Cutting the anion of catechol into fragments: lower bounds in the Hubbard model

The neutral parent is C₆H₆O₂, with the SMILES Oc1ccccc1O. Its eight heavy atoms, numbered in that order, have one π orbital each, and the eight bonds are 1–2–…–8 and 2–7. The Hamiltonian is H = −t Σ hᵢⱼ + Σ εᵢnᵢ + U Σ nᵢ↑nᵢ↓, where hᵢⱼ = Σσ (c†ᵢσ cⱼσ + h.c.) hops along a bond. Here t = 1 and U = 4, so energies are in units of t. The site energy εᵢ is −4 on oxygens 1 and 8, and 0 elsewhere.

We bound E₀, the lowest energy of this finite lattice model with 11 π electrons, using interacting pieces of at most six atoms.

Bounds are rounded outwards (lower ones down, upper ones up). Gaps and percentages come from the printed numbers.

From above, the best determinant found gives −7.897 and a Lanczos vector of spin 1/2 over 1568 determinants gives E₀ ≤ −8.746, with a hopping energy of −6.61. For a lower bound, put xᵢ = nᵢ − 1 and qᵢ = xᵢ²/2. Since Σxᵢ = 3, the on-site terms equal 4Σqᵢ − 4x₁ − 4x₈ − 2, and any multiple μ(Σxᵢ − 3) can be subtracted. If H is cut into pieces, E₀ is at least the sum of their lowest eigenvalues, each taken over all electron numbers N and spins S (Anderson's bound).

Start with the connected triples. Each term is shared equally among those of the 10 pieces that contain it. Here μ = 1.2, which leaves a constant of 1.6. Like pieces share a row.

piece | how many | N, S | energy ≥
−0.5h₁₂ − (1/3)h₂₃ + 2q₁ + (2/3)q₂ + q₃ − 2.6x₁ − 0.2x₂ − 0.3x₃ | 2 | 4, 0 | −2.111
−0.5h₁₂ − 0.25h₂₇ + 2q₁ + (2/3)(q₂ + q₇) − 2.6x₁ − 0.2(x₂ + x₇) | 2 | 4, 0 | −2.005
−(1/3)h₂₃ − 0.5h₃₄ + (2/3)q₂ + q₃ + (4/3)q₄ − 0.2x₂ − 0.3x₃ − 0.4x₄ | 2 | 4, 0 | −0.733
−(1/3)h₂₃ − 0.25h₂₇ + (2/3)(q₂ + q₇) + q₃ − 0.2(x₂ + x₇) − 0.3x₃ | 2 | 4, 0 | −0.485
−0.5(h₃₄ + h₄₅) + q₃ + (4/3)(q₄ + q₅) − 0.3x₃ − 0.4(x₄ + x₅) | 2 | 4, 0 | −0.853

So E₀ ≥ 1.6 − 2×2.111 − 2×2.005 − 2×0.733 − 2×0.485 − 2×0.853 = −10.774. The pieces' ground states disagree: ⟨h₂₃⟩ is 1.19 in {2, 3, 4} but 1.66 in {1, 2, 3} (the symmetry-averaged trial state has 0.81), and ⟨q₂⟩ is 0.124 in {2, 7, 8} but 0.287 in {2, 3, 4} (the trial state has 0.148). Moving a little of a term to the piece where it contributes the higher energy raises the sum.

The next table tunes the shares, then adds a free-electron piece that spans the whole graph (its minimum is −Σ|one-electron levels|), and then lets overlapping pieces trade terms Sᵢ·Sⱼ, xᵢxⱼ and longer hops that cancel in the sum. Each entry has its own tuned μ. A piece that lies inside a larger one is dropped. A linking piece is a bond that those rings miss, with its neighbours if that makes at most six.

pieces | how many | atoms in each | equal | tuned | free piece | trades | gap/hopping energy | seconds
bonds | 8 | 2 | −11.821 | −11.331 | −10.490 | −10.490 | 26% | 0.6
stars (an atom and its neighbours) | 6 | 3–4 | −10.173 | −9.926 | −9.865 | −9.412 | 10% | 0.7
connected triples | 10 | 3 | −10.754 | −10.021 | −9.929 | −9.460 | 11% | 1.5
hexagons with linking pieces | 3 | 4–6 | −9.428 | −8.823 | −8.823 | −8.823 | 1.2% | 4.8
connected sets of four | 13 | 4 | −10.030 | −9.580 | −9.580 | −9.318 | 8.7% | 2.8
bonds with all their neighbours | 6 | 4–6 | −9.783 | −9.467 | −9.467 | −9.269 | 7.9% | 5.3

For the hexagons with linking pieces, the three steps remove 89%, 0% and 0% of the equal shares' gap.

Here is a whole certificate on the hexagons with linking pieces, with the shares from the column “tuned” rounded. Here μ = 1.76, which leaves a constant of 3.28. Copies are images under the symmetry (1↔8, 2↔7, 3↔6, 4↔5). A piece's slack is its mean in the symmetry-averaged trial state less its bound.

piece | copies | N, S | energy ≥ | slack
−h₁₂ + 4q₁ − 0.01q₂ − 5.76x₁ − 0.26x₂ | 2 | 3, 1/2 | −4.026 | 0.012
−(h₂₃ + h₂₇ + h₃₄ + h₄₅ + h₅₆ + h₆₇) + 4.01(q₂ + q₇) + 4(q₃ + q₄ + q₅ + q₆) − 1.5(x₂ + x₇) − 1.76(x₃ + x₄ + x₅ + x₆) | 1 | 8, 1 | −4.054 | 0.056

So E₀ ≥ 3.28 − 2×4.026 − 4.054 = −8.826. The slacks of all copies add up to 0.080, which is this certificate's gap, and 70% of that lies in the piece on {2, 3, 4, 5, 6, 7}. The best entry in the table of all the cuts gives −8.823 ≤ E₀ ≤ −8.746.